Dicke model of 10 qubits with a direct dipole coupling

N = 10 qubits with Pauli matrices X, Y, Z couple to an untruncated mode through q = a + a† and y = ΣXᵢ/√N. In units of a's quantum,
H = a†a + 0.25ΣZᵢ + qy + 0.25y².
Enclose the ground energy E over all spin sectors, and ⟨q²⟩.

Bounds are rounded outwards (lower ones down, upper ones up), and product states' energies are rounded up. Gaps come from the printed numbers.

With |A|² = A†A, a†a = |a − a†|²/4 + q²/4 − 1/2, so the commuting coordinates x = (q, y) have the potential xᵀKx/4, with K = [1, 2; 2, 1]. The qubits' splitting is Δ = 0.5. If their total spin were an oscillator (Holstein–Primakoff), the squared frequencies would be the eigenvalues of diag(1, 0.5)(K + diag(0, 0.5)), so z² − 1.75z − 1.25 = 0 and z ≈ −0.545, 2.29. A negative root means that ⟨X⟩ = 0 is unstable at large N, so there is no estimate. A product state with ⟨X⟩ = 0.987, and each mode in its best Gaussian state, gives E ≤ −7.70161. Ritz's method on 891 permutation-symmetric states about ⟨X⟩ = 0 gives E ≤ −7.70848, a gain of C ≈ 0.00687.

From below, subtract |A|²/4 for one operator A on each mode and each qubit, as if the ground state were a Gaussian in x.
For a: A = (a − a†) + 0.992q + 1.984y. Its commutator leaves (0.992 − 1)/2 = −0.004.
For a qubit: A = −icY + 1.733(X − y/√10) + (0.125q + 0.256y)/√10. Its own X has the weight 1.733 + (0.256 − 1.733)/10 = 1.5853, so c = 0.5/1.5853 ≈ 0.31540 makes the commutator supply 0.25Z. In the sum over the group, Σ(X − y/√N)² = N − y² and its cross terms cancel, so the group costs 10(c² + 1.733²)/4 ≤ 7.75692.
Let W's rows be the linear forms in x that end each A. What is left of K is
K + diag(0, 1.733²) − WᵀW = [0.000311, −0.000128; −0.000128, 0.001497].
That is positive semidefinite, with the nonzero pivots 3.1e-4, 0.0014, so E ≥ −0.004 − 7.75692 = −7.76092.

With more digits, and with parts of W left out:
restriction | lower bound | gap/C | time
no x in the mode's A (adiabatic) | −8.203 | 72 | 40 ms
W diagonal | −8.251 | 79 | 10 ms
no q in the qubits' A | −7.758 | 7.2 | 10 ms
no y in the mode's A | −8.196 | 71 | 10 ms
no restriction | −7.75298 | 6.5 | 10 ms

Re-optimized squares give H + 0.01q² ≥ −7.37193 and H − 0.01q² ≥ −8.16661. Subtracting E ≤ −7.70848 and dividing shows 33.655 ≤ ⟨q²⟩ ≤ 45.813 in the ground state, where a's vacuum has 1.

With one thing changed, and C taken afresh in each row:
change | product state's ⟨X⟩ | its energy | oscillator estimate | E | gap/C
mode–qubit couplings × 0.25 | 0 | −2.25000 | −2.33743 | [−2.33648, −2.33587] | 0.0071
× 0.5 | 0 | −2.2500 | −2.4208 | [−2.4224, −2.4212] | 0.0070
× 0.75 | 0.929 | −3.587 | unstable | [−3.713, −3.627] | 2.2
× 1.5 | 0.998 | −20.0771 | unstable | [−20.0960, −20.0781] | 18
× 2 | 0.999 | −37.5363 | unstable | [−37.5514, −37.5416] | 1.8
each N × 4 | 0.986 | −30.8263 | unstable | [−30.8740, −30.8333] | 5.8
each N × 20 | 0.986 | −154.1597 | unstable | [−154.2064, −154.1667] | 5.7